Effective mass along ∇x from the ground state's density, in a hexagonal lattice with space group P6̄

In the infinite continuum, H = −∇² + (∇²√ρ)/√ρ has ground state √ρ, where

ρ = 1 + 0.1 C₁ + 0.15 C₂ + 0.2 C₃
C₁ = sin x − sin y − sin(x − y)
C₂ = [cos x + cos y + cos(x − y)] cos z
C₃ = sin(2x − y) − sin(x − 2y) − sin(x + y)

The coordinates are the phases of the reciprocal basis vectors, in which ∇² = ∂x² + ∂x∂y + ∂y² + 1.5∂z². For small k along ∇x the lowest band is φ|k|². Bound φ = m/m*, which is also a mean-field condensate's superfluid fraction at this density.

Bounds are rounded outwards (lower ones down, upper ones up). Percentages come from the printed numbers.

For periodic u, the state √ρ exp(iκ(x + u)) has energy κ²J, where J = ⟨ρ|∇(x + u)|²⟩ is a mean over the cell. The best u is exact to order κ², so φ = min J. Subdividing the cell proves 0.42 ≤ ρ ≤ 1.58, so φ ≥ 0.42. By Cauchy–Schwarz, any conserved current also gives a lower bound. A uniform one gives φ ≥ 1/⟨1/ρ⟩ ≥ 0.89. At fixed x, ρ averages to 1 + 0.1 sin x, so the best u(x) gives the harmonic mean of that, φ ≤ 0.995.

Any u has a residual r = ∇·ρ∇(x + u), and correcting it would lower J by exactly ⟨r (−∇·ρ∇)⁻¹ r⟩. Replacing ρ there by its extremes puts the minimum between J − R/0.42 and J − R/1.58, where R = ⟨r (−∇²)⁻¹ r⟩. These 38 waves are needed, with −∇²f = tf:

wave | t | mean square
f₁ = cos x | 1 | 1/2
f₂ = cos(x − y) | 1 | 1/2
f₃ = cos y | 1 | 1/2
f₄ = sin x cos z | 2.5 | 1/4
f₅ = sin(x − y) cos z | 2.5 | 1/4
f₆ = sin y cos z | 2.5 | 1/4
f₇ = cos(2x − y) | 3 | 1/2
f₈ = cos(x + y) | 3 | 1/2
f₉ = sin x | 1 | 1/2
f₁₀ = sin(x − y) | 1 | 1/2
f₁₁ = sin y | 1 | 1/2
f₁₂ = cos x cos z | 2.5 | 1/4
f₁₃ = cos(x − y) cos z | 2.5 | 1/4
f₁₄ = cos y cos z | 2.5 | 1/4
f₁₅ = sin(2x − y) | 3 | 1/2
f₁₆ = sin(x + y) | 3 | 1/2
f₁₇ = sin(x − 2y) | 3 | 1/2
f₁₈ = sin 2x | 4 | 1/2
f₁₉ = sin(2x − 2y) | 4 | 1/2
f₂₀ = sin 2y | 4 | 1/2
f₂₁ = cos(2x − y) cos z | 4.5 | 1/4
f₂₂ = cos(x + y) cos z | 4.5 | 1/4
f₂₃ = cos 2x cos z | 5.5 | 1/4
f₂₄ = cos(2x − 2y) cos z | 5.5 | 1/4
f₂₅ = cos 2y cos z | 5.5 | 1/4
f₂₆ = sin(3x − y) | 7 | 1/2
f₂₇ = sin(3x − 2y) | 7 | 1/2
f₂₈ = sin(2x + y) | 7 | 1/2
f₂₉ = sin(x + 2y) | 7 | 1/2
f₃₀ = cos(3x − y) cos z | 8.5 | 1/4
f₃₁ = cos(3x − 2y) cos z | 8.5 | 1/4
f₃₂ = cos(2x + y) cos z | 8.5 | 1/4
f₃₃ = cos(x + 2y) cos z | 8.5 | 1/4
f₃₄ = sin 3x | 9 | 1/2
f₃₅ = sin(3x − 3y) | 9 | 1/2
f₃₆ = sin 3y | 9 | 1/2
f₃₇ = sin(4x − 2y) | 12 | 1/2
f₃₈ = sin(2x + 2y) | 12 | 1/2

∇x·∇C₁ = f₁ − 0.5 f₂ − 0.5 f₃, ∇x·∇C₂ = −f₄ − 0.5 f₅ − 0.5 f₆ and ∇x·∇C₃ = 1.5 f₇ − 1.5 f₈. So u = 0 has r = 0.1 f₁ − 0.05 f₂ − 0.05 f₃ − 0.15 f₄ − 0.075 f₅ − 0.075 f₆ + 0.3 f₇ − 0.3 f₈ and R = 0.1²×(1/2)/1 + 0.05²×(1/2)/1 + 0.05²×(1/2)/1 + 0.15²×(1/4)/2.5 + 0.075²×(1/4)/2.5 + 0.075²×(1/4)/2.5 + 0.3²×(1/2)/3 + 0.3²×(1/2)/3 ≈ 0.04088, giving 0.902 ≤ φ ≤ 0.975. Next vary u in f₁, f₇ and f₈.

−∇·(C₁∇f₁) = (1/4) f₁₀ + (1/4) f₁₁ − (3/4) f₁₅ − (3/4) f₁₆ + f₁₈
−∇·(C₂∇f₁) = (1/4) f₁₃ + (1/4) f₁₄ + (3/4) f₂₁ + (3/4) f₂₂ + f₂₃
−∇·(C₃∇f₁) = −(1/4) f₁₀ + (1/4) f₁₁ − (1/2) f₁₉ + (1/2) f₂₀ + (5/4) f₂₆ − (5/4) f₂₈
−∇·(C₁∇f₇) = (3/4) f₉ − (3/4) f₁₀ − (3/2) f₁₈ + (3/2) f₁₉ + (9/4) f₂₆ − (9/4) f₂₇
−∇·(C₂∇f₇) = (3/4) f₁₂ + (3/4) f₁₃ + (3/2) f₂₃ + (3/2) f₂₄ + (9/4) f₃₀ + (9/4) f₃₁
−∇·(C₃∇f₇) = (3/4) f₁₆ + (3/4) f₁₇ − (9/4) f₃₄ − (9/4) f₃₅ + 3 f₃₇
−∇·(C₁∇f₈) = (3/4) f₉ − (3/4) f₁₁ − (3/2) f₁₈ + (3/2) f₂₀ + (9/4) f₂₈ − (9/4) f₂₉
−∇·(C₂∇f₈) = (3/4) f₁₂ + (3/4) f₁₄ + (3/2) f₂₃ + (3/2) f₂₅ + (9/4) f₃₂ + (9/4) f₃₃
−∇·(C₃∇f₈) = −(3/4) f₁₅ + (3/4) f₁₇ + (9/4) f₃₄ + (9/4) f₃₆ − 3 f₃₈

With coefficients c₁, c₇ and c₈, J = 1 − 0.1 c₁ − 0.3 c₇ + 0.3 c₈ + 0.5 c₁² + 1.5 c₇² + 1.5 c₈². Near its minimum, u = 0.1 f₁ + 0.1 f₇ − 0.1 f₈ has J ≈ 0.9650 and
r = −0.05 f₂ − 0.05 f₃ − 0.15 f₄ − 0.075 f₅ − 0.075 f₆ + 0.01 f₁₀ − 0.015 f₁₁ − 0.015 f₁₃ + 0.0075 f₁₄ − 0.0075 f₁₅ − 0.0075 f₁₆ − 0.01 f₁₈ − 0.005 f₁₉ + 0.005 f₂₀ − 0.01125 f₂₁ − 0.01125 f₂₂ − 0.015 f₂₃ − 0.0225 f₂₄ + 0.0225 f₂₅ − 0.0475 f₂₆ + 0.0225 f₂₇ + 0.0475 f₂₈ − 0.0225 f₂₉ − 0.03375 f₃₀ − 0.03375 f₃₁ + 0.03375 f₃₂ + 0.03375 f₃₃ + 0.09 f₃₄ + 0.045 f₃₅ + 0.045 f₃₆ − 0.06 f₃₇ − 0.06 f₃₈.
Then R ≈ 0.00768 (its largest parts being 29% from f₄, 16% from f₂ and 16% from f₃), so 0.946 ≤ φ ≤ 0.961. The best u has the symmetry of ∇x·∇ρ, and all such waves up to a cutoff give:

symmetrized waves in u | J ≤ | φ ≥ | φ ≤ | width/(1 − φ) | time
19 with t ≤ 3 | 0.9589 | 0.9543 | 0.9577 | 7.9% | 17 ms
56 with t ≤ 7 | 0.9583 | 0.9549 | 0.9574 | 5.8% | 2 ms
129 with t ≤ 13.5 | 0.95685 | 0.95656 | 0.95678 | 0.51% | 20 ms
292 with t ≤ 25 | 0.956726 | 0.956696 | 0.956718 | 0.051% | 37 ms
484 with t ≤ 36 | 0.9567139 | 0.9567088 | 0.9567126 | 0.0088% | 59 ms

So 1.0452459 ≤ m*/m ≤ 1.0452502. Second order in ρ − 1 gives 1 − 0.04088, which is provably too high, by about 5.6% of 1 − φ. Along ∇z, φ lies in [0.9894, 0.9895], so that direction is lighter.

Changing the modulation gives:

ρ | second order | certified φ
1 + 0.05 C₁ + 0.075 C₂ + 0.1 C₃ | 0.9898 | [0.9896, 0.9897]
1 + 0.15 C₂ + 0.2 C₃ | 0.9666 | [0.9651, 0.9652]
1 + 0.1 C₁ + 0.2 C₃ | 0.9625 | [0.9605, 0.9606]
1 + 0.1 C₁ + 0.15 C₂ | 0.9891 | [0.9889, 0.9890]